Density-matrix conditions for a seven-site cluster with 11 bonds in the extended Hubbard model

The seven sites have one orbital each, and the 11 bonds are 1–2–3–4–5, 6–7, 1–4, 2–5, 2–6, 2–7, 4–6 and 4–7. The Hamiltonian is H = −t Σ hᵢⱼ + U Σ nᵢ↑nᵢ↓ + V Σ (nᵢ − 1)(nⱼ − 1), where hᵢⱼ = Σσ (c†ᵢσ cⱼσ + h.c.) hops along a bond. Here t = 1, U = 3 and V = 1.5 on the bonds, so energies are in units of t.

We bound E₀, the lowest energy of this finite lattice model with seven electrons and any spin, by minimizing ⟨H⟩ under conditions that every two-electron density matrix obeys. The dual solutions are verified in interval arithmetic.

Bounds are rounded outwards (lower ones down, upper ones up). Gaps, gains and their percentages come from the printed numbers.

The one-electron levels are −3.414, −0.586, 0 (three times), 1 and 3, so seven free electrons leave an open shell, with three in the three orbitals at 0. The best determinant found gives E₀ ≤ −5.784 and a Lanczos vector of spin 1/2 over 1225 determinants gives E₀ ≤ −6.058, a correlation energy of 0.274.

Averaged over spin rotations and the 24 permutations of the sites that preserve H, the one- and two-electron density matrices have 107 distinct entries, which fix ⟨H⟩ and are tied by ⟨Σnᵢ⟩ = 7 and ⟨c†c(Σnᵢ − 7)⟩ = 0. Condition D asks for ⟨A†A⟩ ≥ 0 for every combination A of products cc, which gives blocks of 28 singlet and 21 triplet pairs. Alone, it lets all 21 electron pairs take the ground state of two electrons with the one-body terms divided by 6, after the products of charges are expanded. That energy is at least −2.6553 for a singlet and −2.6269 for a triplet, so E₀ ≥ 16.5 + 21×(−2.6553) = −39.2613. This puts 4.10 electrons in one orbital.

Q does the same for c†c†, and G for c†c less a constant, with 49 charge and 49 spin operators. T1 and T2 ask for ⟨A†A + AA†⟩ ≥ 0 with A made of ccc or of c†cc, in which three-electron terms cancel; T2 has 343 spin-½ and 147 spin-3/2 operators. Symmetry splits the blocks further.

conditions | largest block | seconds | E₀ ≥ | gap/correlation energy
DQ | 13 | 0.05 | −16.550 | 3829%
DG | 19 | 0.08 | −6.758 | 255%
DQG | 19 | 0.09 | −6.735 | 247%
DQG + T1 | 32 | 0.1 | −6.286 | 83%
DQG + T2 terms within a bond | 25 | 0.1 | −6.735 | 247%
DQG + T2 terms on any two sites | 49 | 0.2 | −6.687 | 230%
DQG + T1 + T2 | 100 | 0.6 | −6.228 | 62%
DQG at Sᶻ = ½, without the spin average | 37 | 0.2 | −6.601 | 198%

The optima found violate the missing conditions by these lowest eigenvalues, for A with a unit vector of coefficients over distinct products of spin orbitals.

optimum | Q (singlet, triplet) | G (charge, spin) | T1 (spin ½, 3/2) | T2 (spin ½, 3/2)
D | −2.5, −2.5 | −8.5, −10 | −2.5, −2.5 | −10, −10
DQ | imposed | −2.4, −1.3 | −0.50, −0.50 | −2.4, −1.3
DG | −0.082, −0.014 | imposed | −0.11, −0.053 | −0.12, −0.043
DQG | imposed | imposed | −0.13, −0.051 | −0.16, −0.045
DQG + T1 | imposed | imposed | imposed | −0.015, −0.029

A most violated T2 operator at the DQG optimum has 0%, 61% and 39% of its weight on one, two and three sites. Of the 0.507 that T1 and T2 gain together, T1 alone brings 89% and T2 within bonds 0%. Taking one block out of DQG lowers its unrounded bound by 2.510 for G's charge block, 1.032 for G's spin block, 0.026 for D's singlets, 0.015 for Q's singlets, 0.004 for D's triplets and 0.002 for Q's triplets. Some of the uncertified optimal moments compare with the symmetry-averaged trial state's as follows.

moment | DQ | DQG | all five | trial state
⟨n₁⟩ | 1.000 | 0.987 | 0.937 | 0.781
⟨n₂⟩ | 1.000 | 1.119 | 1.212 | 1.498
⟨n₆⟩ | 1.000 | 0.901 | 0.883 | 0.829
⟨n₁↑n₁↓⟩ | 0.017 | 0.115 | 0.091 | 0.042
⟨n₂↑n₂↓⟩ | 0.021 | 0.395 | 0.351 | 0.553
⟨n₆↑n₆↓⟩ | 0.001 | 0.108 | 0.121 | 0.119
⟨h₁₂⟩ | 0.105 | 0.654 | 0.661 | 0.641
⟨h₂₆⟩ | 0.009 | 0.434 | 0.464 | 0.514
⟨h₆₇⟩ | 0.000 | 1.556 | 1.604 | 1.588
⟨S₁·S₂⟩ | −0.022 | −0.077 | −0.108 | −0.042
⟨S₂·S₆⟩ | −0.001 | −0.015 | −0.021 | −0.025
⟨S₆·S₇⟩ | 0.0004 | −0.432 | −0.379 | −0.332
natural occupation 3 | 1.000 | 1.223 | 1.381 | 1.746
natural occupation 4 | 1.000 | 0.922 | 0.858 | 0.668
natural occupation 5 | 1.000 | 0.922 | 0.858 | 0.668

As the electron number N varies, the first three rungs give these lower bounds.

N | best determinant | trial spin | E₀ ≤ | DQ | DG | DQG | last gap/correlation energy
3 | −6.554 | 1/2 | −6.607 | −6.663 | −6.726 | −6.623 | 30%
4 | −10.6819 | 0 | −10.6970 | −10.747 | −10.7011 | −10.7000 | 20%
5 | −9.973 | 1/2 | −10.004 | −12.986 | −10.039 | −10.033 | 94%
6 | −7.934 | 0 | −8.152 | −15.150 | −8.286 | −8.246 | 43%
7 | −5.784 | 1/2 | −6.058 | −16.550 | −6.758 | −6.735 | 247%
8 | −4.818 | 0 | −4.963 | −12.066 | −5.625 | −5.021 | 40%
9 | −4.101 | 1/2 | −4.119 | −6.811 | −4.199 | −4.133 | 78%